Bound states of a tree with five attractive vertices and three leads

The wires are DE, DF of length 1; AB, AC of length 2; CD of length 3. Half-infinite leads start at E (two of them) and F. A continuous ψ has the energy ∫ψ′² + Σαψ(vertex)², with α = −1 at A, B, C, D and F; α = 0 at E. Count the levels λ = −κ² below the continuum, and bound them.

Bounds on λ and κ are rounded outwards (lower ones down, upper ones up), and for the supersolution κ coth κℓ is rounded down and κ/sinh κℓ up. Percentages and factors come from the printed bounds, and are rounded up.

For given vertex values, named after the vertices, the least energy is approached with ψ linear on the wires and nearly constant on the leads:

−B²/2 − C²/6 + 4D²/3 + E² − AB − AC − 2CD/3 − 2DE − 2DF
= −(1/2)(B + A)² + (1/2)(A − C)² − (2/3)(C + D/2)² + (E − D)² + (1/2)(D − 2F)² − 2F².

With three negative squares, there are exactly three negative levels.

Cutting every wire at its midpoint lowers all levels, and forcing ψ = 0 at a vertex's neighbours raises the lowest. Either way, each attractive vertex is left at the centre of a star, whose κ solves one equation.

vertex | cut star | pinned star
A | κ[2 tanh(κ)] = 1, κ ≤ 0.772 | unbound: Σ1/ℓ = 1 ≥ 1
B | κ[tanh(κ)] = 1, κ ≤ 1.2 | κ[coth(2κ)] = 1, κ ≥ 0.957
C | κ[tanh(κ) + tanh(3κ/2)] = 1, κ ≤ 0.714 | κ[coth(2κ) + coth(3κ)] = 1, κ ≥ 0.323
D | κ[2 tanh(κ/2) + tanh(3κ/2)] = 1, κ ≤ 0.693 | unbound: Σ1/ℓ = 7/3 ≥ 1
F | κ[1 + tanh(κ/2)] = 1, κ ≤ 0.739 | unbound: Σ1/ℓ = 1 ≥ 1

So −1.44 ≤ λ₁ ≤ −0.915.

For given vertex values, the least energy plus κ²∫ψ² is a quadratic form. Its matrix Q has the diagonal α + κ×(leads) + Σκ coth κℓ and the off-diagonals −κ/sinh κℓ. At κ = 1.04, (κ coth κℓ, κ/sinh κℓ) is (1.336, 0.841) for ℓ = 1; (1.072, 0.264) for ℓ = 2; (1.044, 0.093) for ℓ = 3. Rounded down and applied to (6, 22, 2, 1, 1, 1), Q gives

A: 1.144×6 − 0.264×(22 + 2) = 0.528
B: 0.072×22 − 0.264×6 = 0
C: 1.116×2 − 0.264×6 − 0.093×1 = 0.555
D: 2.716×1 − 0.093×2 − 0.841×(1 + 1) = 0.848
E: 3.416×1 − 0.841×1 = 2.575
F: 1.376×1 − 0.841×1 = 0.535

Such a positive vector with no negative row (a supersolution) makes Q positive semidefinite, so λ₁ ≥ −1.0816. In general Q has one negative pivot for each level below −κ². Take the pivots from A to F.

At κ = 1.033 they are 1.13, 0.0043, 0.128, 2.63, 3.13, 1.07, and at 1.032 the negative one is C's −0.21, so −1.0671 ≤ λ₁ ≤ −1.0650.
At κ = 0.596 they are 0.434, −0.649, 0.188, 1.64, 1.76, 0.0012, and at 0.595 the negative ones are B's −0.65 and F's −0.0035, so −0.3553 ≤ λ₂ ≤ −0.3540.
At κ = 0.453 they are 0.260, −1.11, −0.10, 2.28, 1.56, 0.0021, and at 0.452 the negative ones are B's −1.1, C's −0.10 and F's −0.0029, so −0.20521 ≤ λ₃ ≤ −0.20430.

Against those upper bounds, κ² of the deepest cut stars overstates the binding energies by at most 36%, 69% and a factor of 2.7, and the supersolution, with κ set just above the numerical ground state's, overstates the first by at most 1.6%.

With R the inverse of the zero-energy form's matrix, changing one α by −1/Rᵥᵥ makes that form singular, and a level passes through zero.

vertex | α | Rᵥᵥ | the count becomes
A | −1 | 1/2 | 4 for α < −3
B | −1 | −3/2 | 2 for α ≥ −1/3
C | −1 | −3/2 | 2 for α ≥ −1/3
D | −1 | 0 | 3 for every α
E | 0 | 1 | 4 for α < −1
F | −1 | −1/2 | 2 for α ≥ 1